Temple's bound for Li₆H₆²³⁺ as a hexagonal antiprism

Nuclei 1–6 (charge 1) are at height z = 0.24, 0.6 from the z axis, at azimuths 0°, 60°, …, 300°; nuclei 7–12 (charge 3) are at height z = −0.24, 0.6 from the z axis, at azimuths 30°, 90°, …, 330°. They are held fixed. An electron in ℝ³, at distances r₁, …, r₁₂ from them, has H = −½Δ − 1/r₁ − … − 1/r₆ − 3/r₇ − … − 3/r₁₂ in atomic units. We enclose its ground energy E from a trial function's mean ⟨H⟩ and variance σ².

Bounds are rounded outwards (lower ones down, upper ones up), and gaps come from the printed numbers. Each basis's ⟨H⟩ and Eckart's numerator are rounded up, and ρ and Eckart's denominator down.

The point group C₆v makes the sites within {1–6} and {7–12} equivalent. The distances, which the sums use unrounded, are
site | to 1–6 | to 7–12 | others' charge/distance, summed | ⟨H⟩ in its 1s orbital
1 | 0.6 (×2), 1.04 (×2), 1.2 | 0.572 (×2), 0.975 (×2), 1.25 (×2) | 27.5 | −17.9
7 | 0.572 (×2), 0.975 (×2), 1.25 (×2) | 0.6 (×2), 1.04 (×2), 1.2 | 25.4 | −28.8

The ground state has no node, so the group leaves it unchanged, and all trial functions below are invariant too. If ρ is at most the next level of that symmetry, then ⟨(H−E)(H−ρ)⟩ ≥ 0, so E ≥ ⟨H⟩ − σ²/(ρ − ⟨H⟩) once ⟨H⟩ < ρ. Birman–Schwinger with N Sturmian shells on each of the 12 sites and a bounded tail certifies these floors under the first three such levels:
N | lowest | second | third | time
2 | −51.0 | −39.8 | −37.9 | 40 ms
4 | −35.0 | −25.9 | −24.1 | 40 ms
6 | −34.0 | −24.9 | −22.4 | 50 ms
8 | −33.9 | −24.9 | −22.2 | 0.2 s
12 | −33.8 | −24.8 | −22.2 | 0.9 s
15 | −33.79 | −24.78 | −22.10 | 4.1 s
So take ρ = −24.8.

As a first trial function u, add up
2e^(−5rᵢ²) for i = 1–6;
10e^(−5rᵢ²) + 7e^(−30rᵢ²) for i = 7–12.
With T = −½Δ and V = T − H, normalized u has ⟨T⟩ = 4.86, ⟨V⟩ = 37.42, ‖Tu‖² = 86.9, 2⟨Tu,Vu⟩ = 490.9 and ⟨V²⟩ = 1506.0. So ⟨H⟩ is in [−32.56, −32.55] and σ² = ‖Hu‖² − ⟨H⟩² ≈ 86.9 − 490.9 + 1506.0 − 1059.9, from unrounded integrals, is at most 42.1, which gives E ≥ −32.56 − 42.1/7.75 ≥ −38.0.

Now give each site Gaussians with exponents 0.25×2.5ʲ, j = 0–31 for s, 1–10 for p, 1–6 for d and 2–4 for f, and keep their combinations of that symmetry; the interval integrals take 77 s. Temple uses the Ritz vector, and Lehmann's bound is Temple's maximized over the basis, which grows in j or in angular momentum, whichever gives the smaller σ². The split is the percentage of σ² within 0.04 of a site, from 0.04 to 0.4, and beyond 0.4 (uncertified).
basis | size | ⟨H⟩ | σ² ≤ | split | Temple | Lehmann | its gap/(−E)
s, j≤3 | 8 | −32.18 | 53.5 | 29/52/19 | −39.5 | −38.7 | 19%
sp, j≤3 | 20 | −33.41 | 32.2 | 43/51/6 | −37.2 | −36.0 | 7.7%
sp, j≤6 | 38 | −33.73 | 18.5 | 84/13/3 | −35.9 | −35.2 | 4.4%
sp, j≤10 | 62 | −33.744 | 4.56 | 76/11/13 | −34.26 | −34.20 | 1.4%
sp, j≤15 | 72 | −33.744 | 1.50 | 27/34/39 | −33.92 | −33.86 | 0.34%
spd, j≤15 | 108 | −33.7702 | 0.375 | 93/4/3 | −33.813 | −33.808 | 0.11%
spd, j≤20 | 118 | −33.77028 | 0.0654 | 59/25/16 | −33.7776 | −33.7763 | 0.018%
spd, j≤25 | 128 | −33.77028 | 0.0331 | 18/49/33 | −33.7740 | −33.7728 | 0.0075%
spdf, j≤25 | 152 | −33.770524 | 0.00754 | 50/31/19 | −33.77137 | −33.77128 | 0.0022%
spdf, j≤31 | 164 | −33.770524 | 0.00421 | 10/56/34 | −33.77100 | −33.77092 | 0.0012%
In the last row Temple's bound is 0.00421/8.97 ≈ 0.00047 under ⟨H⟩, and beats the Sturmian floor −33.79.

Raising the top exponent from 232831 to 2.3×10⁷ divides σ² by 5.7 and lifts Temple's bound by 0.035, while the unrounded ⟨H⟩ moves by 5×10⁻⁸. A missing cusp costs variance in proportion to (charge × ψ)² at the site. The best ψ has |ψ| = 0.40 at {1–6} and |ψ| = 1.3 at {7–12}, which, counting every site, predicts shares of 1% and 99%; within 0.04 of the sites, the row spd, j≤15 has 1% and 99%. In the row sp, j≤15, Lehmann's vector cuts Temple's error, measured from −33.770524, 1.7-fold although only 96% of it is the wanted state; 4% is the last row's second Ritz state, at −24.8.

Leaving out some of the 164 functions moves the two unrounded bounds as follows:
left out | ⟨H⟩ rises by | Lehmann falls by
j>10 | 5.3×10⁻⁵ | 0.17
exponents up to 0.625 | 6.8×10⁻⁶ | 3.4×10⁻⁵
p | 0.018 | 0.10
d | 0.0036 | 0.011
f | 0.00024 | 0.0015
those on {1–6} | 0.0044 | 0.014
those on {7–12} | 0.29 | 0.95

The second level's floor from N = 2, −39.8, is under E itself and can't serve as ρ. With ρ = −25.9 from N = 4, Temple's last gap would be 0.00053 in place of 0.00047. Ignoring symmetry, ρ couldn't exceed the first excited level, about −30.09 (uncertified), which would widen the gap at least 2.4-fold. Lehmann's method with two levels under ρ = −22.1 gives E ≥ −33.77082. Its floor for the second level of this symmetry, with the second Ritz value, puts that level in [−24.7799, −24.7749], which is [8.9906, 8.9960] above E. By Eckart's inequality, at most (⟨H⟩ − E)/(ρ − E) ≤ 0.00030/8.97 ≤ 3.4×10⁻⁵ of the last Ritz vector's squared norm lies outside the true state. Altogether −33.77082 ≤ E ≤ −33.770524.